From density inequalities to an energy bound: Xe³³⁺

Xe³³⁺ (scandium-like xenon) has 21 electrons and a fixed nucleus, with H = Σᵢ(−½∇ᵢ² − 54/rᵢ) + W (continuum, nonrelativistic, atomic units), where W sums 1/rᵢⱼ over 210 pairs. A state with density ρ has kinetic energy T ≥ K∫ρ^(5/3) with K = 2.235 (Lieb–Thirring, with Frank, Hundertmark, Jex and Nam's constant), and ⟨W⟩ ≥ D(ρ) − C∫ρ^(4/3) with C = 1.68 (Lieb–Oxford), where D is the Hartree energy. Use them to bound Xe³³⁺'s lowest energy E.

Bounds are rounded outwards (lower ones down, upper ones up). Gaps and percentages come from the printed numbers.

The Hartree–Fock determinant [Ar] 3d³ ⁴F gives E ≤ −6456. It has T = 6456 against K∫ρ^(5/3) = 4686, and a repulsion 126 below its Hartree energy against the allowance C∫ρ^(4/3) = 269 (ρ spherically averaged). So Lieb–Thirring gives away 1770, or 27% of T, and Lieb–Oxford 143.

Without W, Lieb–Thirring gives E ≥ −1.471 × 54² × 21^(1/3) ≥ −11835, where the exact shells give −54²(2/2 + 8/8 + 11/18) ≥ −7614. To keep W, use D(ρ) ≥ ∫Vρ − D(σ), which drops D(ρ − σ) ≥ 0. Here σ is a sum of Gaussians of charges q and radii a, with the potential V = Σq erf(r/a)/r. Then E ≥ 21μ − D(σ) + ∫min[Kρ^(5/3) − Cρ^(4/3) − (54/r − V + μ)ρ], minimized over ρ at each point. With (q, a) = (0.23, 0.0038), (1.4, 0.018), (5.4, 0.056), (14, 0.15) and μ = −91, E ≥ −10418. That is still 2804 below the bare shells.

Instead, apply Lieb–Thirring only to a share ε of T, just to tame the concave term, and keep the rest exact. As f(ρ) = εKρ^(5/3) − Cρ^(4/3) ≥ −C²ρ/(4εK), that costs about εT + 21C²/(4εK) = 6456ε + 6.63/ε, which suggests ε ≈ 0.032. The full bound is best at ε = 0.031, which leaves 21 electrons in h = −0.4845∇² − 54/r + V − C²/(0.124K), a shift of about 10.2. Then (q, a) = (1.3, 0.016), (6.6, 0.07), (13.2, 0.23) gives D(σ) ≤ 1220.33 (the unrounded sum of self-energies near 42.1, 248, 302 and cross terms near 135, 84.0, 409) and, per electron, the lower bounds 1s² −1297.33, 2s² −250.92, 2p⁶ −239.71, 3s² −95.59, 3p⁶ −91.34, 3d³ −84.28, so E ≥ −5526.82 − 1220.33 ≥ −6748.

A better line under f is a tangent to its convex envelope g, taken at the local value of σ: f(ρ) ≥ g(σ) + g′(σ)(ρ − σ). For ε = 0.042, g = f above ρ = (C/(2εK))³ = 717, where the determinant has about 6.3 electrons. Now h = −0.479∇² − 54/r + V + g′(σ), with (q, a) = (0.2, 0.0088), (1.3, 0.02), (6.5, 0.072), (13.1, 0.23). The tables give its terms at a few radii (adding V's parts as rounded), and then its filled levels beside the unscreened ones.

r | σ | V | g′(σ)
0.02 | 14100 | 10 + 55 + 99 + 64 = 228 | 37.2
0.05 | 2170 | 4 + 26 + 88 + 63 = 181 | −2.78
0.1 | 614 | 2 + 13 + 62 + 60 = 137 | −7.52
0.2 | 92.2 | 1.0 + 6.5 + 32.5 + 51.2 = 91.2 | −7.52
0.5 | 1.71 | 0.4 + 2.6 + 13.0 + 26.1 = 42.1 | −7.52

subshell | electrons | −54²/(1.916n²) | determinant's orbital energy | level ≥
1s | 2 | −1522 | −1283 | −1265.27
2s | 2 | −380 | −247 | −247.57
2p | 6 | −380 | −235 | −238.11
3s | 2 | −169 | −88.8 | −93.19
3p | 6 | −169 | −84.2 | −89.32
3d | 3 | −169 | −77.7 | −82.64

With D(σ) ≤ 1223.29 (the unrounded sum of self-energies near 1.81, 33.7, 234, 298 and cross terms near 13.4, 20.2, 12.8, 128, 83.2, 399) and ∫[σg′(σ) − g(σ)] ≤ 61.76, E ≥ −5424.56 − 1223.29 − 61.76 ≥ −6710. Other shares, with σ refitted, give:

ε | constant shift: E ≥ | tangent: E ≥ | gain
0.01 | −7058 | −7058 | none
0.02 | −6792 | −6785 | 7
0.08 | −6965 | −6754 | 211
0.2 | −7947 | −6990 | 957

Evaluating each step in the determinant splits the gap (uncertified):

step | constant, ε = 0.031 | tangent, ε = 0.042
Lieb–Oxford | 143.0 | 143.0
Lieb–Thirring on εT | 54.9 | 74.3
replacing f by a line | 90.4 | 34.1
D(ρ − σ) | 0.4 | 0.3
the rest (orbital relaxation, mesh and rounding) | 3.3 | 2.3

The pointwise, constant and tangent bounds miss the determinant by 61%, 4.5% and 3.9% of its energy. In the last, Lieb–Oxford causes 56% of the gap. The bound −6710 closes 78% of the bare shells' gap. Onsager's smearing, which needs no share of T, gives the best bound, E ≥ −6570. The pointwise, constant and tangent bounds took 1, 1 and 6 seconds, but the constant one started from the σ of Onsager's bound, which took 3.